Is Seidl's plan optimal for three electrons with a softened Coulomb repulsion?

On a continuous line, the unit cells from x = 0 to 10 have constant densities ρ = A 0.1, B 0.1, C 0.2, D 0.2, E 0.2, F 0.3, G 0.4, H 0.4, J 0.5, K 0.6. Pairs at distance d repel with w = 1/√(d² + 12.25). V is the least mean repulsion of any plan, a joint distribution of the 3 positions with density ρ.

Bounds on V are rounded outwards (lower ones down, upper ones up), and percentages come from the printed numbers. Numbers after “at least” are rounded down, and those after “within” up, as is the constant κ.

With ∫xρ = 19.5 and ∫x²ρ = 147.000, the mean d² of a pair is at most (147.000 − 380.25/3) = 20.25, which would need a fixed centre of mass. As w is falling and convex in d², V ≥ 0.526.

The running totals of ρ are 0.1, 0.2, 0.4, 0.6, 0.8, 1.1, 1.5, 1.9, 2.4, 3. Seidl's plan puts particles where they reach t, t + 1 and t + 2, for t uniform in (0, 1), moving linearly through
t | positions | repulsion, at the unrounded positions
0 | 0, 5.67, 8.2 | 0.494
0.1 | 1, 6, 8.4 | 0.522
0.2 | 2, 6.25, 8.6 | 0.553
0.4 | 3, 6.75, 9 | 0.579
0.5 | 3.5, 7, 9.17 | 0.595
0.6 | 4, 7.25, 9.33 | 0.612
0.8 | 5, 7.75, 9.67 | 0.647
0.9 | 5.33, 8, 9.83 | 0.656
1 | 5.67, 8.2, 10 | 0.665
Integrating over t gives V ≤ 0.5935719. The plan would be optimal if w were convex in d, but w is concave below d ≈ 2.47. The tangent at d = 4.46 stays under w down to 0, and using it on that stretch makes w convex and gives V ≥ 0.5801535. The two differ because neighbours come within 1.80.

A plan on cell centres becomes a continuous one, with the same distances, when all particles slide together across their cells. This one gives V ≤ 0.5955:
probability | cells | d | repulsion, rounded
0.1 | AGJ | 6, 8, 2 | 0.1440 + 0.1145 + 0.2481 = 0.5066
0.1 | BGJ | 5, 7, 2 | 0.1638 + 0.1278 + 0.2481 = 0.5397
0.1 | CGK | 4, 7, 3 | 0.1881 + 0.1278 + 0.2169 = 0.5328
0.1 | CHJ | 5, 6, 1 | 0.1638 + 0.1440 + 0.2747 = 0.5825
0.2 | DHK | 4, 6, 2 | 0.1881 + 0.1440 + 0.2481 = 0.5802
0.1 | EHK | 3, 5, 2 | 0.2169 + 0.1638 + 0.2481 = 0.6288
0.1 | EJJ | 4, 4, 0 | 0.1881 + 0.1881 + 0.2857 = 0.6619
0.1 | FFK | 0, 4, 4 | 0.2857 + 0.1881 + 0.1881 = 0.6619
0.1 | FGK | 1, 4, 3 | 0.2747 + 0.1881 + 0.2169 = 0.6797

For a lower bound, take any plan and round each coordinate up or down at random, independently and without bias, to a mesh of spacing h. That adds a variance of h²/6 on average, so if w″ ≤ κ the repulsion rises by at most κh²/6 for each pair, or κh²/2 in all. Here w″ peaks at d² = 18.375, and κ = 0.00473 suffices. Whatever the plan, each cell's weight goes equally to its ends, giving node occupations m. So for any potential u on the nodes, the rounded plan costs at least the mesh bound, Σmu + min(repulsion − Σu), minimized over all their configurations. For h = 1, with an optimal u rounded:
x = 0, 1, 2, 3, 4, 5, 6, 7, 8, 9, 10: m = 0.05, 0.1, 0.15, 0.2, 0.2, 0.25, 0.35, 0.4, 0.45, 0.55, 0.3; u = 0, 0.0308, 0.0684, 0.1089, 0.1575, 0.2106, 0.2506, 0.2574, 0.2553, 0.2201, 0.167
Rounded down, Σmu is 0.59598 and the minimum is −0.00626, with particles at 0, 6 and 9.

Finer meshes, with upper bounds from sliding plans across cells of side h (the best of which stands for V in gap/V), give
h | nodes | mesh bound | κh²/2, rounded up | V ≥ | V ≤ | gap/V | time
1 | 11 | 0.5897 | 0.0024 | 0.5873 | 0.5955 | 1.4% | 0.02 s
1/2 | 21 | 0.59150 | 0.00060 | 0.59090 | 0.59273 | 0.31% | 0.01 s
1/4 | 41 | 0.59183 | 0.00015 | 0.59168 | 0.59219 | 0.086% | 0.03 s
1/8 | 81 | 0.591938 | 0.000037 | 0.591901 | 0.592018 | 0.020% | 0.1 s
1/16 | 161 | 0.5919624 | 0.0000093 | 0.5919531 | 0.5919812 | 0.0047% | 0.5 s
1/32 | 321 | 0.5919675 | 0.0000024 | 0.5919651 | 0.5919732 | 0.0014% | 3 s

In the finest mesh plan, particles can coincide, and the centre of mass has variance 0.56, against 0.87 in Seidl's. A particle's mean distance to its nearest neighbour, by its cell, is (uncertified)
cell | A | B | C | D | E | F | G | H | J | K
Seidl's plan | 5.33 | 4.62 | 4.00 | 3.50 | 3.00 | 2.59 | 2.30 | 2.00 | 2.25 | 2.00
mesh plan | 5.58 | 4.83 | 4.20 | 4.36 | 3.02 | 1.14 | 2.48 | 1.76 | 1.29 | 2.53

The best of these bounds are 0.5919651 ≤ V ≤ 0.5919732, so Seidl's plan is too high by at least 0.27%. Changing the range in w = 1/√(d² + s), and taking the better of the mesh h = 1/16 and the bounds from Seidl's plan:
s | V ≥ | V ≤ | Seidl's plan | which is
1 | 0.8775 | 0.8776 | 0.8776 | optimal, as the tangent at d = 1.28 leaves w unchanged at all its distances
4 | 0.756439 | 0.756485 | 0.756485 | within 0.0061%, but not proved optimal
30.25 | 0.44330 | 0.44332 | 0.44706 | too high by at least 0.84%
110.25 | 0.26493 | 0.26494 | 0.26652 | too high by at least 0.59%